He in a trap, lowest ³S state: a lower bound from the local energy, built term by term

Electrons 1 and 2 move around a fixed nucleus of charge 2. Their distances from it are a and b, and from each other u, and ∇ acts on the coordinates of both. A harmonic trap of frequency 0.1 pulls both towards the nucleus. E is the lowest level with orbital angular momentum 0 whose spatial wave function is antisymmetric in 1 and 2. In atomic units
  H = −∇²/2 + V, with V = −2/a − 2/b + 1/u + a²/200 + b²/200.
A large variational calculation gives E ≈ −2.08911 (computed). The task is to prove a lower bound without a basis set.

Use Hylleraas's coordinates s = a + b, t = a − b and u. Let p = ab, and let c = (a² + b² − u²)/(2ab) be the cosine of the angle at the nucleus. So V = 1/u − 2s/p + s²/400 + t²/400, and the configurations are |t| ≤ u ≤ s. The lowest state is unique and has no nodes beyond those that its symmetry forces, so it is χ times a function of s, t and u that is even in t, where χ = st. As ∇²χ = 0, ∇²(χf) = χΔf, where Δf = ∇²f + 2∇χ·∇f/χ. Then
  |∇s|² = 2, |∇t|² = 2, |∇u|² = 2, ∇s·∇t = 0, ∇s·∇u = s(1 − c)/u, ∇t·∇u = t(1 + c)/u, Δs = 4/s + 2s/p, Δt = 4/t − 2t/p, Δu = 8/u.

The local energy of φ = χ exp(−S) is
  W = Hφ/φ = V + ΔS/2 − |∇S|²/2.
For any state ψ of this form, integration by parts gives ⟨ψ|H − W|ψ⟩ = ∫|∇ψ − ψ∇φ/φ|²/2 ≥ 0, so E ≥ inf W (Barta's inequality). Here S must be finite inside the region. It may have cusps, but no kink across a surface, which would add a delta function to W. W is concave in the coefficients of S, so optimizing them is a convex problem with one constraint for each configuration, and only a few constraints are active. Adding a multiple of f to S changes W at the rate Δf/2 − ∇S·∇f. It can raise the best bound by at most its coefficient times the sum of these rates, weighted by the active constraints' Lagrange multipliers. Limits are for ε → 0⁺. Where W diverges, the constraint is that its leading coefficient is not negative, and the rates are those of that coefficient. The rates use the printed coefficients. Multipliers and optimized values are only computed. The multipliers add up to 1, apart from those where W diverges, and negligible ones are left out. “Proved” means that W ≥ the bound, with its denominators cleared, was verified rigorously for all configurations by Bernstein subdivision. Proved bounds are rounded down, and the gaps and their percentages come from the bounds and E as printed.

Start with S = αs + βu + γ(a² + b²), for which
  W = 2α/s + (4β + 1)/u + 6γ − β² + 2γa/s + 2γa/t + 2γb/s − 2γb/t + (α − 2)s/p + s²/400 + t²/400 − (α + γa + γb)² − (γa − γb)² − βs(1 − c)(α + γa + γb)/u − βt(1 + c)(γa − γb)/u.
With γ = −0.05, β = −0.01 and α = 2.01, E ≥ −2.5 is proved, which leaves a gap of 0.41 to the computed E.
At the optimum, the active constraints are:
  (1) s = 5.1, t = 4.61, u = 4.61 (in line on the same side of the nucleus): multiplier 0.66
  (2) s = 5, t = 1, u = 5 (in line on opposite sides of the nucleus): multiplier 0.34
  (3) s = 1/ε, t = 0, u = 1/ε (both far away, in line on opposite sides of the nucleus): ε²W → 1/400 − γ², multiplier 62
Constraint (1) lies on u = t, where
  W = 2α/s + γ(s + t)/s + γ(s − t)/s + (4β + 1)/t + γ(s + t)/t − γ(s − t)/t + 6γ + s²/400 + t²/400 + 4(α − 2)s/(s² − t²) − (α + 0.5γ(s + t) + 0.5γ(s − t))² − (β + 0.5γ(s + t) − 0.5γ(s − t))².

Each new term comes from a scan of simple ones, with constants sized from the variational wave function. Every candidate in turn is added, with all the coefficients roughly optimized, and one is picked by how much of the gap it closes, with a penalty for a long Δf. The other candidates shown are sampled afterwards, favouring those that gain, but leaving out any that beat it or nearly tie. Pairs of the candidates shown are tried too, though some may be skipped. A pair is kept only if it looks clearly better than those tried that include the term picked and have no tiny coefficient. The search also tries dropping a term that it added earlier, or changing any constant in it. These tries are reported only when they are adopted.

Round 1. About 90 candidates are tried for a term δf, including these:
  f = t²/(s + u), Δf = 12/(s + u) − 4t²/(p(s + u)) − 4t²/(s(s + u)²) − 4t²(3 + c)/(u(s + u)²) − 2st²/(p(s + u)²) + 4st²(1 − c)/(u(s + u)³) + 8t²/(s + u)³.
  f = st²/(100 + s² + t²), Δf = 12s/(100 + s² + t²) + 4t²/(s(100 + s² + t²)) − 2st²/(p(100 + s² + t²)) − 48st²/(100 + s² + t²)² − 4s³t²/(p(100 + s² + t²)²) + 4st⁴/(p(100 + s² + t²)²) + 16s³t²/(100 + s² + t²)³ + 16st⁴/(100 + s² + t²)³.
  f = t²/(1 + u), Δf = 12/(1 + u) − 4t²/(p(1 + u)) − 4t²(3 + c)/(u(1 + u)²) + 4t²/(1 + u)³.
  f = u²/(5 + s)³, Δf = 20/(5 + s)³ − 12s(1 − c)/(5 + s)⁴ − 12u²/(s(5 + s)⁴) − 6su²/(p(5 + s)⁴) + 24u²/(5 + s)⁵.
  f = u²/(5 + s)², Δf = 20/(5 + s)² − 8s(1 − c)/(5 + s)³ − 8u²/(s(5 + s)³) − 4su²/(p(5 + s)³) + 12u²/(5 + s)⁴.
  f = t²/(50 + s²), Δf = 12/(50 + s²) − 4t²/(p(50 + s²)) − 12t²/(50 + s²)² − 4s²t²/(p(50 + s²)²) + 16s²t²/(50 + s²)³.
  f = t²/u, Δf = −4t²(2 + c)/u³ + 12/u − 4t²/(up).
With all the coefficients optimized again:
  f | rates at (1), (2), (3) | weighted sum | best δ | bound
  t²/(s + u) | −3.3, 0.64, 0 | −2.0 | −0.47 | −2.20
  st²/(100 + s² + t²) | −0.70, 0.22, 0 | −0.39 | −0.18 | −2.46
  t²/(1 + u) | −5.8, 1.1, 0 | −3.5 | −0.025 | −2.45
  u²/(5 + s)³ | 0.0093, −0.011, 0 | 0.0024 | 4.1 | −2.48
  u²/(5 + s)² | 0.106, −0.162, 0 | 0.015 | 0.38 | −2.48
  t²/(50 + s²) | −0.37, 0.082, 0 | −0.22 | −0.15 | −2.47
  t²/u | −7.3, 1.3, 0 | −4.4 | −0.092 | −2.27
Keep t²/(s + u), so that S = αs + βu + γ(a² + b²) + δt²/(s + u).
With δ = −0.47, γ = −0.01, β = −0.124 and α = 1.49, E ≥ −2.206 is proved, which leaves a gap of 0.12.
At the optimum, the active constraints are:
  (1) s = 4.57, t = 3.48, u = 3.85 (68° apart as seen from the nucleus): multiplier 0.74
  (2) s = 3.87, t = 3.23, u = 3.87 (in line on opposite sides of the nucleus): multiplier 0.26
  (3) s = 1.4ε, t = 0, u = ε (both at the nucleus, 91° apart as seen from the nucleus): εW → 30α/7 + 4β + 5δ/2 − 33/7, multiplier 0.02
Constraint (2) lies on s = u, where
  W = −δt²/(2u³) + γ(t + u)/t − γ(u − t)/t + (2α + 4β + 3δ + 1)/u + γ(t + u)/u + γ(u − t)/u + 6γ + t²/400 + u²/400 − 5δt²/(u(u² − t²)) + 4(α − 2)u/(u² − t²) − (α + β + 0.5γ(t + u) + 0.5γ(u − t) − 0.5δt²/u²)² − (0.5γ(t + u) − 0.5γ(u − t) + δt/u)².

Round 2. About 90 candidates are tried for a term ηf, including these:
  f = u²/(10 + s)³, Δf = 20/(10 + s)³ − 12s(1 − c)/(10 + s)⁴ − 12u²/(s(10 + s)⁴) − 6su²/(p(10 + s)⁴) + 24u²/(10 + s)⁵.
  f = u²/(5 + s)³.
  f = t⁴/(1 + s)⁴, Δf = 40t²/(1 + s)⁴ − 8t⁴/(p(1 + s)⁴) − 16t⁴/(s(1 + s)⁵) − 8st⁴/(p(1 + s)⁵) + 40t⁴/(1 + s)⁶.
  f = ln(10 + t²), Δf = 12/(10 + t²) − 4t²/(p(10 + t²)) − 8t²/(10 + t²)².
  f = t⁴/(1 + s)³, Δf = 40t²/(1 + s)³ − 8t⁴/(p(1 + s)³) − 12t⁴/(s(1 + s)⁴) − 6st⁴/(p(1 + s)⁴) + 24t⁴/(1 + s)⁵.
  f = u²/s, Δf = 4(4 + c)/s − 2u²/(sp).
With all the coefficients optimized again:
  f | rates at (1), (2), (3) | weighted sum | best η | bound
  u²/(10 + s)³ | 0.00237, −0.00695, 0 | −0.000053 | no gain (meaning under about 1% of what is left to gain)
  u²/(5 + s)³ | 0.00982, −0.0298, 0 | −0.00048 | no gain
  t⁴/(1 + s)⁴ | 0.28, −0.093, 0 | 0.18 | 0.18 | −2.189
  ln(10 + t²) | −0.043, −0.44, 0 | −0.15 | −0.27 | −2.172
  t⁴/(1 + s)³ | 1.3, −0.59, 0 | 0.81 | 0.017 | −2.194
  u²/s | 1.73, −4.84, 4.23 | 0.11 | no gain
Keep ln(10 + t²), so that S = αs + βu + γ(a² + b²) + δt²/(s + u) + η ln(10 + t²).
With η = −0.27, δ = −0.43, γ = −0.006, β = −0.105 and α = 1.463, E ≥ −2.174 is proved, which leaves a gap of 0.085.
At the optimum, the active constraints are:
  (1) s = 4.56, t = 3.15, u = 3.57 (61° apart as seen from the nucleus): multiplier 0.69
  (2) s = 3.83, t = 3.09, u = 3.83 (in line on opposite sides of the nucleus): multiplier 0.31
  (3) s = ε + ε², t = ε, u = ε (both at the nucleus, in line on the same side of the nucleus): ε²W → 2α − 5δ/2 − 4, multiplier 0.16
  (4) s = 1.1ε, t = 0, u = ε (both at the nucleus, 131° apart as seen from the nucleus): εW → 60α/11 + 4β + 20δ/7 − 69/11, multiplier 0.017

Round 3. About 90 candidates are tried for a term ζf, including these:
  f = t²/(5 + s)³, Δf = 12/(5 + s)³ − 4t²/(p(5 + s)³) − 12t²/(s(5 + s)⁴) − 6st²/(p(5 + s)⁴) + 24t²/(5 + s)⁵.
  f = u²/(50 + s²), Δf = 20/(50 + s²) − 8s²(1 − c)/(50 + s²)² − 12u²/(50 + s²)² − 4s²u²/(p(50 + s²)²) + 16s²u²/(50 + s²)³.
  f = t⁴/(1 + s)⁴.
  f = s²/(5 + s), Δf = 12/(5 + s) + 4s²/(p(5 + s)) − 12s/(5 + s)² − 2s³/(p(5 + s)²) + 4s²/(5 + s)³.
With all the coefficients optimized again:
  f | rates at (1), (2), (3), (4) | weighted sum | best ζ | bound
  t²/(5 + s)³ | 0.0097, −0.0054, 0, 0 | 0.0050 | 4.6 | −2.161
  u²/(50 + s²) | 0.12, −0.24, 0, 0 | 0.0084 | no gain
  t⁴/(1 + s)⁴ | 0.31, 0.088, 0, 0 | 0.24 | 0.10 | −2.158
  s²/(5 + s) | −0.57, 0.46, 0, 0 | −0.25 | no gain
Keep t⁴/(1 + s)⁴, so that S = αs + βu + γ(a² + b²) + δt²/(s + u) + η ln(10 + t²) + ζt⁴/(1 + s)⁴.
With ζ = 0.1, η = −0.33, δ = −0.44, γ = −0.004, β = −0.1 and α = 1.457, E ≥ −2.16 is proved, which leaves a gap of 0.071.
At the optimum, the active constraints are:
  (1) s = 4.28, t = 2.24, u = 2.67 (47° apart as seen from the nucleus): multiplier 0.58
  (2) s = 4.23, t = 3.61, u = 4.23 (in line on opposite sides of the nucleus): multiplier 0.42
  (3) s = 40 + ε, t = 40, u = 40 (electron 2 at the nucleus, in line on the same side of the nucleus): the coefficient of 1/ε in W, multiplier 0.11
  (4) s = ε, t = 0, u = ε (both at the nucleus, in line on opposite sides of the nucleus): εW → 6α + 4β + 3δ − 7, multiplier 0.0086

Round 4. About 90 candidates are tried for a term κf, including these:
  f = t²/s, Δf = 12/s − 6t²/(sp).
  f = u²/(s + u), Δf = 20/(s + u) − 4s(1 − c)/(s + u)² − 4u²/(s(s + u)²) − 16u/(s + u)² − 2su²/(p(s + u)²) + 4su(1 − c)/(s + u)³ + 8u²/(s + u)³.
  f = st²/(s² + t²), Δf = 4(3s² − t²)(s⁴ − 4s²t² + t⁴)/(s(s² + t²)²(s² − t²)).
  f = ln(0.5 + s − u), Δf = 4/(s(0.5 + s − u)) − 8/(u(0.5 + s − u)) + 2s/(p(0.5 + s − u)) − 4/(0.5 + s − u)² + 2s(1 − c)/(u(0.5 + s − u)²).
  f = st²/(10 + s² + t²), Δf = 12s/(10 + s² + t²) + 4t²/(s(10 + s² + t²)) − 2st²/(p(10 + s² + t²)) − 48st²/(10 + s² + t²)² − 4s³t²/(p(10 + s² + t²)²) + 4st⁴/(p(10 + s² + t²)²) + 16s³t²/(10 + s² + t²)³ + 16st⁴/(10 + s² + t²)³.
  f = s²/(10 + s), Δf = 12/(10 + s) + 4s²/(p(10 + s)) − 12s/(10 + s)² − 2s³/(p(10 + s)²) + 4s²/(10 + s)³.
  f = ln(20 + a²) + ln(20 + b²), Δf = 6/(20 + a²) + 4a/(s(20 + a²)) + 4a/(t(20 + a²)) − 4a²/(20 + a²)² + 6/(20 + b²) + 4b/(s(20 + b²)) − 4b/(t(20 + b²)) − 4b²/(20 + b²)².
With all the coefficients optimized again:
  f | rates at (1), (2), (3), (4) | weighted sum | best κ | bound
  t²/s | 2.0, −2.4, −6, 6 | −0.46 | −0.13 | −2.131
  u²/(s + u) | 1.2, −1.8, −0.5, 1.5 | −0.10 | −0.17 | −2.151
  st²/(s² + t²) | 0.884, −1.10, −1, 6 | −0.0077 | no gain
  ln(0.5 + s − u) | −1.6, 6.0, 4, 4 | 2.1 | 0.016 | −2.143
  st²/(10 + s² + t²) | 0.59, −0.83, −1.0, 0 | −0.12 | −0.040 | −2.157
  s²/(10 + s) | −0.53, 0.57, 1.9, 0 | 0.14 | no gain
  ln(20 + a²) + ln(20 + b²) | −0.069, 0.036, 0, 0 | −0.025 | −0.42 | −2.152
Keep t²/s, so that S = αs + βu + γ(a² + b²) + δt²/(s + u) + η ln(10 + t²) + ζt⁴/(1 + s)⁴ + κt²/s.
With κ = −0.13, ζ = 0.22, η = −0.4, δ = −0.182, γ = −0.002, β = −0.056 and α = 1.426, E ≥ −2.132 is proved, which leaves a gap of 0.043.
At the optimum, the active constraints are:
  (1) s = 4.59, t = 3.28, u = 3.85 (78° apart as seen from the nucleus): multiplier 0.85
  (2) s = 2.4, t = 1.3, u = 2.4 (in line on opposite sides of the nucleus): multiplier 0.15
  (3) s = 8.4 + ε, t = 8.4, u = 8.4 (electron 2 at the nucleus, in line on the same side of the nucleus): the coefficient of 1/ε in W, multiplier 0.26
  (4) s = ε, t = 0, u = ε (both at the nucleus, in line on opposite sides of the nucleus): εW → 6α + 4β + 3δ + 6κ − 7, multiplier 0.012

Round 5. About 80 candidates are tried for a term νf, including these:
  f = ln(10 + s), Δf = 4/(s(10 + s)) + 2s/(p(10 + s)) − 2/(10 + s)².
  f = t²/(5 + s²), Δf = 12/(5 + s²) − 4t²/(p(5 + s²)) − 12t²/(5 + s²)² − 4s²t²/(p(5 + s²)²) + 16s²t²/(5 + s²)³.
  f = st²/(100 + s² + t²).
  f = t²/(1 + s)², Δf = 12/(1 + s)² − 4t²/(p(1 + s)²) − 8t²/(s(1 + s)³) − 4st²/(p(1 + s)³) + 12t²/(1 + s)⁴.
With all the coefficients optimized again:
  f | rates at (1), (2), (3), (4) | weighted sum | best ν | bound
  ln(10 + s) | −0.055, 0.021, 0.11, 0.6 | −0.0078 | −0.64 | −2.126
  t²/(5 + s²) | 0.31, 0.41, −0.86, 0 | 0.10 | 0.13 | −2.120
  st²/(100 + s² + t²) | 0.035, 0.095, −0.59, 0 | −0.11 | −0.077 | −2.124
  t²/(1 + s)² | 0.27, 0.42, −0.72, 0 | 0.11 | 0.053 | −2.125
Keep t²/(5 + s²), so that S = αs + βu + γ(a² + b²) + δt²/(s + u) + η ln(10 + t²) + ζt⁴/(1 + s)⁴ + κt²/s + νt²/(5 + s²).
With ν = 0.12, κ = −0.13, ζ = 0.15, η = −0.54, δ = −0.17, γ = 0.002, β = −0.055 and α = 1.424, E ≥ −2.121 is proved, which leaves a gap of 0.032.

So far, S = 1.424s − 0.055u + 0.002(a² + b²) − 0.17t²/(s + u) − 0.54 ln(10 + t²) + 0.15t⁴/(1 + s)⁴ − 0.13t²/s + 0.12t²/(5 + s²)
gives E ≥ −2.121. The gap is 7.8% of the first one. Optimized, all the terms give −2.120, and leaving out one that was added earlier would give:
  without t²/(s + u): −2.148
  without ln(10 + t²): −2.167
  without t⁴/(1 + s)⁴: −2.136
  without t²/s: −2.157

The search went further. Those steps are left out, as each gained little or was not proved, but they did lead to a better bound. The best one proved is E ≥ −2.117, which leaves a gap of 0.028, and comes from
  S = 1.431s − 0.071u − 0.0007(a² + b²) − 0.174t²/(s + u) − 0.54 ln(10 + t²) + 0.14t⁴/(1 + s)⁴ − 0.13t²/s + 0.15t²/(5 + s²) + 0.002u².